Spectral gap of a quantum graph with eleven vertices and 19 wires

The wires are AD, AF, BC, BE, BI, CD, CK, EF, FH, GJ, IJ of length 1; AB, AJ, BD, DG, EH, FJ, GH, HI of length 2. The Hamiltonian is −d²/dx², with ψ continuous and outgoing slopes that add up to zero at each vertex, so λ₁ = 0. Bound the gap λ₂. How far does it rise when two vertices are merged?

Bounds are rounded outwards (lower ones down, upper ones up). Percentages and ratios come from the printed bounds.

Cutting CK disconnects the graph, so rearrangement compares it only with an interval of the same length 27 (Nicaise): λ₂ ≥ π²/729 ≥ 0.0135.

From above, take ψ linear on each wire, with A = 1, B = 3, C = 8, D = 5, E = −2, F = −3, G = −3, H = −5, I = −2, J = −3, K = 10.

wire | ℓ | ∫ψ′² | ∫ψ | ∫ψ²
AB | 2 | 2 | 4 | 26/3
AD | 1 | 16 | 3 | 31/3
AF | 1 | 16 | −1 | 7/3
AJ | 2 | 8 | −2 | 14/3
BC | 1 | 25 | 11/2 | 97/3
BD | 2 | 2 | 8 | 98/3
BE | 1 | 25 | 1/2 | 7/3
BI | 1 | 25 | 1/2 | 7/3
CD | 1 | 9 | 13/2 | 43
CK | 1 | 4 | 9 | 244/3
DG | 2 | 32 | 2 | 38/3
EF | 1 | 1 | −5/2 | 19/3
EH | 2 | 9/2 | −7 | 26
FH | 1 | 4 | −4 | 49/3
FJ | 2 | 0 | −6 | 18
GH | 2 | 2 | −8 | 98/3
GJ | 1 | 0 | −3 | 9
HI | 2 | 9/2 | −7 | 26
IJ | 1 | 1 | −5/2 | 19/3
all | 27 | 181 | −4 | 1120/3

With its mean removed, λ₂ ≤ 181/(1120/3 − (−4)²/27) = 4887/10064 ≤ 0.4856.

On all such functions, ∫ψ′² − 0.48∫ψ² has the diagonal (2.04, 2.88, 2.52, 2.04, 1.86, 2.7, 1.2, 1.38, 1.86, 2.04, 0.84) and the off-diagonals −1.08 for ℓ = 1 and −0.66 for ℓ = 2. Of its pivots 2.04, 2.67, 2.08, 0.022, −22.6, 6.85, 1.35, 1.38, 2.01, 2.03, 0.012, one is negative, so these functions' gap exceeds 0.48. The rest of a general ψ vanishes at the vertices, adds its energy without a cross term, and costs at least π²/4. By Cauchy–Schwarz, 1/λ₂ ≤ 1/0.48 + 4/π², so λ₂ ≥ 0.4018. Dividing the wires into equal elements, the same two arguments give:

length | nodes | lower | upper | width/upper | time
1 | 19 | 0.439 | 0.460 | 4.6% | 2 ms
1/2 | 46 | 0.4419 | 0.4470 | 1.1% | 2 ms
1/4 | 100 | 0.4426 | 0.4440 | 0.32% | 8 ms
1/8 | 208 | 0.44284 | 0.44316 | 0.072% | 20 ms

On a wire of length ℓ, a solution of energy k² is fixed by its end values, which allows an exact count. The number of levels below k² is Σ⌊kℓ/π⌋ plus the number of negative Gaussian pivots of the vertex matrix with diagonal Σ cot kℓ and off-diagonals −1/sin kℓ.

Here every kℓ is below π, so only the pivots count.

k | pivots, A to K | count
0.6655 | 3.04, 3.96, 3.16, −0.079, 17.9, 8.82, 1.99, 1.89, 2.98, 3.02, 5.6×10⁻⁵ | 1
0.66551 | 3.04, 3.96, 3.16, −0.079, 17.8, 8.82, 1.99, 1.89, 2.98, 3.02, −3.5×10⁻⁵ | 2

The count alone gives 0.442890 ≤ λ₂ ≤ 0.442904, and its lower bound is 33 times the first one.

Merging is one constraint, so the new gap lies between λ₂ and λ₃. The same count gives λ₃ ≤ 0.6854, and is repeated for eight of the 55 pairs, starting where the trial ψ differs most.

merged | trial ψ at its vertices | new λ₂ ≥ | new λ₂ ≤ | change of midpoint
H with K | −5, 10 | 0.68011 | 0.68012 | +54%
C with F | 8, −3 | 0.64842 | 0.64843 | +46%
B with H | 3, −5 | 0.63714 | 0.63715 | +44%
D with I | 5, −2 | 0.52751 | 0.52752 | +19%
B with I | 3, −2 | 0.51420 | 0.51421 | +16%
A with I | 1, −2 | 0.45905 | 0.45906 | +3.6%
F with H | −3, −5 | 0.45923 | 0.45924 | +3.7%
G with I | −3, −2 | 0.44393 | 0.44394 | +0.23%

Among these, the largest rise is 54%, for H with K.